Casimir bounds for Fe₈ as a Möbius ladder with 4 rungs

All 8 sites are Fe³⁺ (s = 5/2). H = Σ J Sᵢ·Sⱼ over 12 bonds (model values, cm⁻¹):
J = 60 on 1–5, 2–6, 3–7, 4–8
J = 20 on 1–2, 1–8, 2–3, 3–4, 4–5, 5–6, 6–7, 7–8
Bound E₀, the lowest of its 1,679,616 energies, by splitting H into solvable pieces.

Bounds are rounded outwards (lower ones down, upper ones up). Gaps, the slack and its shares come from the printed numbers.

If H is a sum of pieces, E₀ is at least the sum of their lowest eigenvalues. S(A) sums the spins on the sites A, so S(A)² = Σ s(s+1) + 2Σ Sᵢ·Sⱼ. Two such spins of sizes a and b, coupled to c (written a ⊗ b → c), have S(A)·S(B) = [c(c+1) − a(a+1) − b(b+1)]/2. Images are under the 16 symmetries generated by (2 8)(3 7)(4 6) and (1 2 3 4 5 6 7 8).

Minimizing each bond, E₀ ≥ −8×20×(5/2)×(5/2 + 1) − 4×60×(5/2)×(5/2 + 1) = −3500. That would need S₁·S(2,5,8) = −3×8.75 = −26.25, below its minimum −21.25.

A star is a site with some of its neighbours. A linear program shares the couplings among stars:
  10 S₁·S(2,5) ≥ −10×(5/2)×(5 + 1) = −150 [16 images]
  20 S₁·S₅ ≥ −20×(5/2)×(5/2 + 1) = −175; likewise S₂·S₆, S₃·S₇ and S₄·S₈
Pairs in several pieces get their full J: 2×10 = 20 on 1–2; 20 + 4×10 = 60 on 1–5 (and pairs equivalent by symmetry). So E₀ ≥ −16×150 − 4×175 = −3100. Bicliques such as S(1,4)·S(5,8) gain nothing.

S(A)², S(B)² and S(A)·S(B) commute, so mixed pieces are solvable too, bonded or not:
  10 S₁·S(2,5,8) + (25/13) S(2,5,8)² is least at 5/2 ⊗ 13/2 → 4: 10×(−75/4) + (25/13)×(195/4) = −375/4 [8 images]
  −(25/4) S(1,5)·S(3,7) + 20 S(1,5)² + 20 S(3,7)² is least at 0 ⊗ 0 → 0: −(25/4)×0 + 20×0 + 20×0 = 0 [2 images]
  −(50/13) S₁·S(4,6) + (125/104) S(4,6)² is least at 5/2 ⊗ 4 → 13/2: −(50/13)×10 + (125/104)×20 = −375/26 [8 images]
Pairs in several pieces get their full J: 2×10 = 20 on 1–2; 50/13 + 125/52 − 25/4 = 0 on 1–3; 2×50/13 − 2×50/13 = 0 on 1–4; 40 + 2×10 = 60 on 1–5 (and pairs equivalent by symmetry). Subtract the squares' s(s+1) terms, (2930/13)×(35/4) = 51275/26. So E₀ ≥ −8×375/4 − 8×375/26 − 51275/26 = −5675/2.

Any state's mean energy bounds E₀ from above. A collinear state with 2, 4, 5, 7 down frustrates 1–8, 4–5 and gives −4×375 − 6×125 + 2×125 = −2000. In a coupled state Sᵢ acts as gᵢS(A) (projection theorem), with g = 1 at first. Joining A to B adds the energy K times the product S(A)·S(B), where K = Σ J gᵢgⱼ over the bonds between them:
  Align S(1,4) to 5: g = 1/2.
  Align S(2,7) to 5: g = 1/2.
  Align S(3,6) to 5: g = 1/2.
  Align S(5,8) to 5: g = 1/2.
  S(2,7) with S(3,6), 5 ⊗ 5 → 0: product (0 − 30 − 30)/2 = −30, K = 2×20×(1/2)×(1/2) + 2×60×(1/2)×(1/2) = 40, energy −1200.
  S(1,4) with S(5,8), 5 ⊗ 5 → 0: product (0 − 30 − 30)/2 = −30, K = 2×60×(1/2)×(1/2) + 2×20×(1/2)×(1/2) = 40, energy −1200.
So E₀ ≤ −2×1200 = −2400, with S = 0.

method | certified E₀ | relative gap to −2640.4
12 bonds | ≥ −3500.0 | 33%
+ 32 stars | ≥ −3100.0 | 17%
+ 4 bicliques | ≥ −3100.0 | 17%
18 pieces as above | ≥ −2837.5 | 7.5%
SDP, ⟨O†O⟩ ≥ 0 for O linear in the spins (4 moments, <0.1 s) | ≥ −3090.0 | 17%
SDP, O quadratic (42 moments, <0.1 s) | ≥ −2673.9 | 1.3%
collinear | ≤ −2000.0 | 24%
coupled | ≤ −2400.0 | 9.1%
matrix-product state (80 multiplets kept, S = 0, 0.8 s) | ≤ −2640.4 | 0

Uncertified ⟨Sᵢ·Sⱼ⟩, averaged over images, in the matrix-product state (coupled state in brackets): −4.47 (−3.75) on 1–2, −8.02 (−7.50) on 1–5. The last split's slack, −2640.4 + 2837.5 = 197.1, divides among its pieces by how far their means in that state (from unrounded correlations) exceed their minima:
piece | mean | minimum | share with images
−6.25 S(1,5)·S(3,7) + 20 S(1,5)² + 20 S(3,7)² | 58.4 | 0 | 59%
10 S₁·S(2,5,8) + (25/13) S(2,5,8)² | −87.5 | −93.75 | 25%
−(50/13) S₁·S(4,6) + (125/104) S(4,6)² | −10.7 | −375/26 | 15%
Rounding makes the shares total 99%.